Is Seidl's plan optimal for four electrons with a softened Coulomb repulsion?

On a continuous line, the unit cells from x = 0 to 8 have constant densities ρ = A 0.8, B 0.65, C 0.25, D 0.2, E 0.55, F 0.8, G 0.55, H 0.2. Pairs at distance d repel with w = 1/√(d² + 4). V is the least mean repulsion of any plan, a joint distribution of the 4 positions with density ρ.

Bounds on V are rounded outwards (lower ones down, upper ones up), and percentages come from the printed numbers. Numbers after “at least” are rounded down, and those after “within” up, as is the constant κ.

With ∫xρ = 14.65 and ∫x²ρ ≈ 75.833, the mean d² of a pair is at most (2/3)(75.833 − 214.623/4) ≈ 14.78, which would need a fixed centre of mass. As w is falling and convex in d², V ≥ 1.384.

The running totals of ρ are 0.8, 1.45, 1.7, 1.9, 2.45, 3.25, 3.8, 4. Seidl's plan puts particles where they reach t, t + 1, t + 2 and t + 3, for t uniform in (0, 1), moving linearly through
t | positions | repulsion, at the unrounded positions
0 | 0, 1.31, 4.18, 5.69 | 1.693
0.25 | 0.31, 1.69, 4.64, 6 | 1.692
0.45 | 0.56, 2, 5, 6.36 | 1.673
0.7 | 0.88, 3, 5.31, 6.82 | 1.666
0.8 | 1, 3.5, 5.44, 7 | 1.677
0.9 | 1.15, 4, 5.56, 7.5 | 1.646
1 | 1.31, 4.18, 5.69, 8 | 1.595
Integrating over t gives V ≤ 1.671652. The plan would be optimal if w were convex in d, but w is concave below d ≈ 1.41. The tangent at d = 2.55 stays under w down to 0, and using it on that stretch makes w convex and gives V ≥ 1.648023. The two differ because neighbours come within 1.31.

A plan on cell centres becomes a continuous one, with the same distances, when all particles slide together across their cells. This one gives V ≤ 1.696:
probability | cells | d | repulsion, rounded
0.35 | ABEG | 1, 4, 6, 3, 5, 2 | 0.447 + 0.224 + 0.158 + 0.277 + 0.186 + 0.354 = 1.646
0.25 | ACFF | 2, 5, 5, 3, 3, 0 | 0.354 + 0.186 + 0.186 + 0.277 + 0.277 + 0.500 = 1.780
0.1 | ADFG | 3, 5, 6, 2, 3, 1 | 0.277 + 0.186 + 0.158 + 0.354 + 0.277 + 0.447 = 1.699
0.1 | ADFH | 3, 5, 7, 2, 4, 2 | 0.277 + 0.186 + 0.137 + 0.354 + 0.224 + 0.354 = 1.532
0.1 | BBEG | 0, 3, 5, 3, 5, 2 | 0.500 + 0.277 + 0.186 + 0.277 + 0.186 + 0.354 = 1.780
0.1 | BEFH | 3, 4, 6, 1, 3, 2 | 0.277 + 0.224 + 0.158 + 0.447 + 0.277 + 0.354 = 1.737

For a lower bound, take any plan and round each coordinate up or down at random, independently and without bias, to a mesh of spacing h. That adds a variance of h²/6 on average, so if w″ ≤ κ the repulsion rises by at most κh²/6 for each pair, or κh² in all. Here w″ peaks at d² = 6, and κ = 0.0253 suffices. Whatever the plan, each cell's weight goes equally to its ends, giving node occupations m. So for any potential u on the nodes, the rounded plan costs at least the mesh bound, Σmu + min(repulsion − Σu), minimized over all their configurations. For h = 1, with an optimal u rounded:
x = 0, 1, 2, 3, 4, 5, 6, 7, 8: m = 0.4, 0.725, 0.45, 0.225, 0.375, 0.675, 0.675, 0.375, 0.1; u = 0.096, 0.249, 0.287, 0.308, 0.379, 0.358, 0.32, 0.167, 0
Rounded down, Σmu is 1.0797 and the minimum is 0.5826, with particles at 1, 1, 4 and 6.

Finer meshes, with upper bounds from sliding plans across cells of side h (the best of which stands for V in gap/V), give
h | nodes | mesh bound | κh², rounded up | V ≥ | V ≤ | gap/V | time
1 | 9 | 1.662 | 0.026 | 1.636 | 1.696 | 3.6% | 0.02 s
1/2 | 17 | 1.6674 | 0.0064 | 1.6610 | 1.6777 | 1.0% | 0.03 s
1/4 | 33 | 1.6699 | 0.0016 | 1.6683 | 1.6721 | 0.23% | 0.09 s
1/8 | 65 | 1.67014 | 0.00040 | 1.66974 | 1.67082 | 0.065% | 0.6 s
1/16 | 129 | 1.670338 | 0.000099 | 1.670239 | 1.670470 | 0.014% | 9 s

In the finest mesh plan, particles can coincide, and the centre of mass has variance 0.28, against 0.33 in Seidl's. A particle's mean distance to its nearest neighbour, by its cell, is (uncertified)
cell | A | B | C | D | E | F | G | H
Seidl's plan | 1.62 | 1.80 | 1.78 | 1.93 | 1.43 | 1.49 | 1.43 | 1.94
mesh plan | 1.83 | 1.45 | 1.88 | 1.83 | 1.54 | 1.22 | 1.58 | 2.05

The best of these bounds are 1.670239 ≤ V ≤ 1.670470, so Seidl's plan is too high by at least 0.070%. Changing the range in w = 1/√(d² + s), and taking the better of the mesh h = 1/8 and the bounds from Seidl's plan:
s | V ≥ | V ≤ | Seidl's plan | which is
0.25 | 2.2378 | 2.2379 | 2.2379 | optimal, as the tangent at d = 0.64 leaves w unchanged at all its distances
1 | 2.0585 | 2.0586 | 2.0586 | optimal, as the tangent at d = 1.28 leaves w unchanged at all its distances
9 | 1.3662 | 1.3666 | 1.3737 | too high by at least 0.51%
36 | 0.86017 | 0.86026 | 0.86511 | too high by at least 0.56%